Necessary and sufficient conditions for the well erfc(r) to bind

In the continuum in three dimensions, H = −∇² − g v(r) (ħ = 1, mass ½), with v(r) = erfc(r). For angular momenta ℓ = 0, 1, 3, 4, 5, 7 and 10, bound the coupling at which the first bound state appears.

Bounds and their coefficients are rounded outwards (lower bounds down, sufficient couplings up). The table of lower bounds and the errors come from the printed numbers.

With t = ln r and λ = ℓ + ½, a sector binds exactly when some w(t), which stands for √r times the radial function, has ∫(w′² + λ²w²) dt < g∫q w² dt, where q = r²v. Hölder's inequality and the sharp Sobolev inequality on the line then require g^p I(p) ≥ C(2λ)^(2p−1), with I(p) = ∫q^p dt and C = p^p Γ(p)²/((p − 1)^(p−1) Γ(2p)) (Glaser–Martin–Grosse–Thirring). p = 1 is Bargmann's condition.

I(1) = ∫ r erfc(r) dr ≈ 0.250000, so g ≥ 7.9999λ
I(5/4) = ∫ r^(3/2) (erfc(r))^(5/4) dr ≈ 0.140838, so g ≥ 12.370λ^(6/5)
I(3/2) = ∫ r²(erfc(r))^(3/2) dr ≈ 0.0813104, so g ≥ 13.606λ^(4/3)
I(2) = ∫ r³ erfc²(r) dr ≈ 0.0283451, so g ≥ 13.717λ^(3/2)
I(3) = ∫ r⁵ erfc³(r) dr ≈ 0.00379140, so g ≥ 12.383λ^(5/3)
I(4) = ∫ r⁷ erfc⁴(r) dr ≈ 0.000540945, so g ≥ 11.251λ^(7/4)
I(6) = ∫ r¹¹ erfc⁶(r) dr ≈ 0.0000120577, so g ≥ 9.8526λ^(11/6)
p → ∞ is Hardy's bound. q peaks at r ≈ 0.842, where dq/dr = 2r erfc(r) − 2r²e^(−r²)/√π vanishes, and q ≤ 0.16572 gives g ≥ 6.0342λ².

The resulting lower bounds on g are:
ℓ | p = 1 | 5/4 | 3/2 | 2 | 3 | 4 | 6 | ∞
0 | 3.99 | 5.38 | 5.39 | 4.84 | 3.90 | 3.34 | 2.76 | 1.50
1 | 11.9 | 20.1 | 23.3 | 25.19 | 24.3 | 22.8 | 20.7 | 13.5
3 | 27.9 | 55.6 | 72.3 | 89.8 | 99.9 | 100.76 | 97.9 | 73.9
4 | 35.9 | 75.2 | 101 | 130 | 151.8 | 156.42 | 155.2 | 122
5 | 43.9 | 95.6 | 132 | 176 | 212 | 222.2 | 224.32 | 182
7 | 59.9 | 138 | 199 | 281 | 355 | 382 | 396.1 | 339
10 | 83.9 | 207 | 312 | 466 | 623 | 689 | 734 | 665

As v never rises, the s wave also needs √g ∫√v dr ≥ π/2 (Calogero–Cohn), and ∫√v dr ≈ 0.921915 gives g ≥ 2.90. Martin's s-wave condition is g² ∫v dr ∫r²v dr ≥ 1. Here ∫v dr ≈ 0.564190 and ∫r²v dr ≈ 0.188063, so g ≥ 3.06.

Any trial w gives a sufficient coupling, the left side's integral over the right's. Calogero's has a kink at r = R, and the Sobolev optimizers are smooth.
ℓ = 0: √min(r/R, R/r) with R = 0.74 gives 1/0.16032, or 6.24. √sech(ln(r/0.69)) gives (3π/8)/0.212874, or 5.535.
ℓ = 1: min(r/R, R/r)^(3/2) with R = 0.79 gives 3/0.088885, or 33.8. sech(3 ln(r/0.75)/2) gives 4/0.156746, or 25.519.
ℓ = 3: min(r/R, R/r)^(7/2) with R = 0.82 gives 7/0.044722, or 157. sech³(7 ln(r/0.78)/6) gives (64/5)/0.126132, or 101.49.
ℓ = 4: min(r/R, R/r)^(9/2) with R = 0.81 gives 9/0.035495, or 254. sech³(3 ln(r/0.79)/2) gives (576/35)/0.104486, or 157.51.
ℓ = 5: min(r/R, R/r)^(11/2) with R = 0.83 gives 11/0.029391, or 375. sech⁵(11 ln(r/0.79)/10) gives (512/21)/0.107995, or 225.77.
ℓ = 7: min(r/R, R/r)^(15/2) with R = 0.84 gives 15/0.021794, or 689. sech⁵(3 ln(r/0.81)/2) gives (2560/77)/0.0835544, or 397.91.
ℓ = 10: min(r/R, R/r)^(21/2) with R = 0.84 gives 21/0.015671, or 1341. sech⁸(21 ln(r/0.82)/16) gives (688128/12155)/0.0758704, or 746.18.

A validated node count gives the true thresholds, and relative errors are measured from the middle of its interval. The table has them for the better upper bound and for the best finite p above. Its last columns share out the latter's loss, unless that is negligible, between the two inequalities, in the true state (uncertified).
ℓ | between | upper bound's error | p | its error | Hölder's share | Sobolev's
0 | 5.5001 and 5.5002 | 0.63% | 3/2 | 2.0% | 78% | 22%
1 | 25.4410 and 25.4411 | 0.31% | 2 | 0.99% | 77% | 23%
3 | 101.225 and 101.226 | 0.26% | 4 | 0.46% | 68% | 32%
4 | 157.152 and 157.153 | 0.23% | 4 | 0.47% | 67% | 33%
5 | 225.129 and 225.130 | 0.28% | 6 | 0.36% | 60% | 40%
7 | 397.257 and 397.258 | 0.16% | 6 | 0.29% | 63% | 37%
10 | 745.928 and 745.929 | 0.034% | 6 | 1.6% | 55% | 45%

Where the rounded working above lands on a short decimal, the bound is taken one unit further out, to allow for the digits not shown.